Weighted Anderson clusters for the spin-(½, 1, ½, ½) Heisenberg ladder with alternating rungs

Each cell n ∈ ℤ has spins aₙ, bₙ, cₙ and dₙ of lengths ½, 1, ½ and ½ (ħ = 1), and

H = Σₙ [aₙ·cₙ + bₙ·dₙ + cₙ·aₙ₊₁ + dₙ·bₙ₊₁ + 1.5 aₙ·bₙ − 2 cₙ·dₙ].

Bound the ground-state energy per cell, e, by sharing each coupling among its copies in a finite cluster, equally and then optimally.

Gaps come from the printed, rounded bounds.

If the translates of K add up to H, then e is at least K's lowest level. All bounds are verified and rounded outwards. On the consecutive sites c₁, d₁, a₂, b₂, c₂, d₂ (written c₁…d₂), equal shares give

K = a₂·c₂ + b₂·d₂ + c₁·a₂ + d₁·b₂ + (3/2) a₂·b₂ − c₁·d₁ − c₂·d₂.

The sectors of K begin at −3.2581 for total spin ½ (9 multiplets), −3.213 for 3/2 (10), −1.685 for 5/2 (5) and 1.75 for 7/2 (1). So e ≥ −3.259.

On b₁…d₂, equal shares give

K = a₂·c₂ + (1/2) (b₁·d₁ + b₂·d₂) + c₁·a₂ + d₁·b₂ + (3/2) a₂·b₂ − c₁·d₁ − c₂·d₂.

The sectors of K begin at −3.2221 for total spin ½ (19 multiplets), −3.194 for 3/2 (24), −3.036 for 5/2 (16), −1.580 for 7/2 (6) and 1.75 for 9/2 (1). So e ≥ −3.223.

The lowest multiplet has ⟨b₁·d₁⟩ = −0.68 and ⟨b₂·d₂⟩ = −0.61. To first order, moving part of a positive coupling to a copy with a higher mean raises the level. Optimizing and rounding gives

K = a₂·c₂ + 0.25 b₁·d₁ + 0.75 b₂·d₂ + c₁·a₂ + d₁·b₂ + 1.5 a₂·b₂ − c₁·d₁ − c₂·d₂.

The sectors of K begin at −3.2135 for total spin ½, −3.196 for 3/2, −3.031 for 5/2, −1.625 for 7/2 and 1.75 for 9/2. So e ≥ −3.214.

Matrix-product states of bond dimension χ give e ≤ −2.834 (χ = 2), −3.020 (χ = 4), −3.051 (χ = 8), −3.055 (χ = 16) and −3.056 (χ = 32 to 48). For 11 of the 24 clusters tried, picked by their results, the table has the lower bound with equal shares, that level's total spin, and the bound with optimized shares. A gap is the distance to −3.056 as a fraction of |e| ≈ 3.056.

cluster | spins | states | equal shares | total spin | gap | optimized | gap | time
c₁…d₂ | 6 | 96 | −3.259 | ½ | 6.6% | −3.259 | 6.6% | 0.01 s
c₁…a₃ | 7 | 192 | −3.549 | 1 | 16% | −3.259 | 6.6% | 0.02 s
a₁…c₂ | 7 | 288 | −3.310 | 3/2 | 8.3% | −3.257 | 6.6% | 0.04 s
b₁…d₂ | 7 | 288 | −3.223 | ½ | 5.5% | −3.214 | 5.2% | 0.04 s
d₁…b₃ | 7 | 288 | −3.439 | ½ | 13% | −3.352 | 9.7% | 0.03 s
a₁…d₂ | 8 | 576 | −3.419 | 0 | 12% | −3.183 | 4.2% | 0.05 s
b₁…b₃ | 9 | 1728 | −3.385 | 1 | 11% | −3.132 | 2.5% | 0.1 s
c₁…d₃ | 10 | 2304 | −3.209 | 1 | 5.0% | −3.112 | 1.8% | 0.1 s
b₁…d₃ | 11 | 6912 | −3.176 | 1 | 3.9% | −3.107 | 1.7% | 0.5 s
a₁…d₃ | 12 | 13824 | −3.236 | 3/2 | 5.9% | −3.104 | 1.6% | 1 s
c₁…b₄ | 12 | 13824 | −3.236 | 3/2 | 5.9% | −3.104 | 1.6% | 2 s

So −3.104 ≤ e ≤ −3.056. The lower bound comes from the row c₁…b₄, whose shares are listed below. Optimized, b₁…b₃ already beats the −3.176 of eleven spins with equal shares. The cluster d₁…b₃, which cuts b₁·d₁, c₁·a₂, c₁·d₁ on the left and a₃·c₃, b₃·d₃ on the right, leaves an optimized gap of 0.296, which is 1.9 times the 0.158 of b₁…d₂, which cuts a₁·c₁, d₀·b₁, a₁·b₁ on the left and c₂·a₃, d₂·b₃ on the right. On c₁…d₃ optimizing gains 0.097. With the rest kept equal, reweighting aₙ·cₙ, bₙ·dₙ, cₙ·aₙ₊₁ and dₙ·bₙ₊₁ alone recovers 65% of the unrounded gain; aₙ·bₙ alone, under 0.1%; cₙ·dₙ alone, 27% (separate gains need not add up).

On c₁…b₄, the rounded shares below, listed from left to right, prove e ≥ −3.104. At the optimum, some state of the lowest level gives all copies of a term one mean. The means are uncertified.

term | copies' means at equal shares | new shares | common mean at the optimum | trial state
aₙ·cₙ | −0.44, −0.38 | 0.36, 0.64 | −0.215 | −0.244
bₙ·dₙ | −0.77, −0.74 | 0.5, 0.5 | −0.642 | −0.633
cₙ·aₙ₊₁ | −0.13, −0.24, −0.22 | 0.32, 0.65, 0.03 | −0.214 | −0.244
dₙ·bₙ₊₁ | −0.75, −0.56, −0.62 | 0.15, 0.66, 0.19 | −0.644 | −0.633
aₙ·bₙ | −0.59, −0.69, −0.93 | 0.5, 0.98, 0.02 | −0.822 | −0.792
cₙ·dₙ | 0.17, 0.01, 0.01 | −0.22, −1.12, −0.66 | 0.077 | 0.058

Periodic rings have the uncertified energies per cell −3.1693 for 2 cells (below [−3.104, −3.056]) and −3.0959 for 3 (inside).

With coupling J on cₙ·dₙ, the cluster b₁…d₂ has these rounded best shares. The upper bounds use χ ≤ 16.

J | equal-share bound | shares of bₙ·dₙ | cₙ·dₙ | e ≥ | e ≤
−0.5 | −3.231 | 0.7, 0.3 | −0.3, −0.2 | −3.219 | −3.110
−1 | −3.174 | 0.6, 0.4 | −0.6, −0.4 | −3.167 | −3.057
−3 | −3.410 | 0, 1 | −1.5, −1.5 | −3.383 | −3.174
−4 | −3.621 | 0, 1 | −2, −2 | −3.575 | −3.374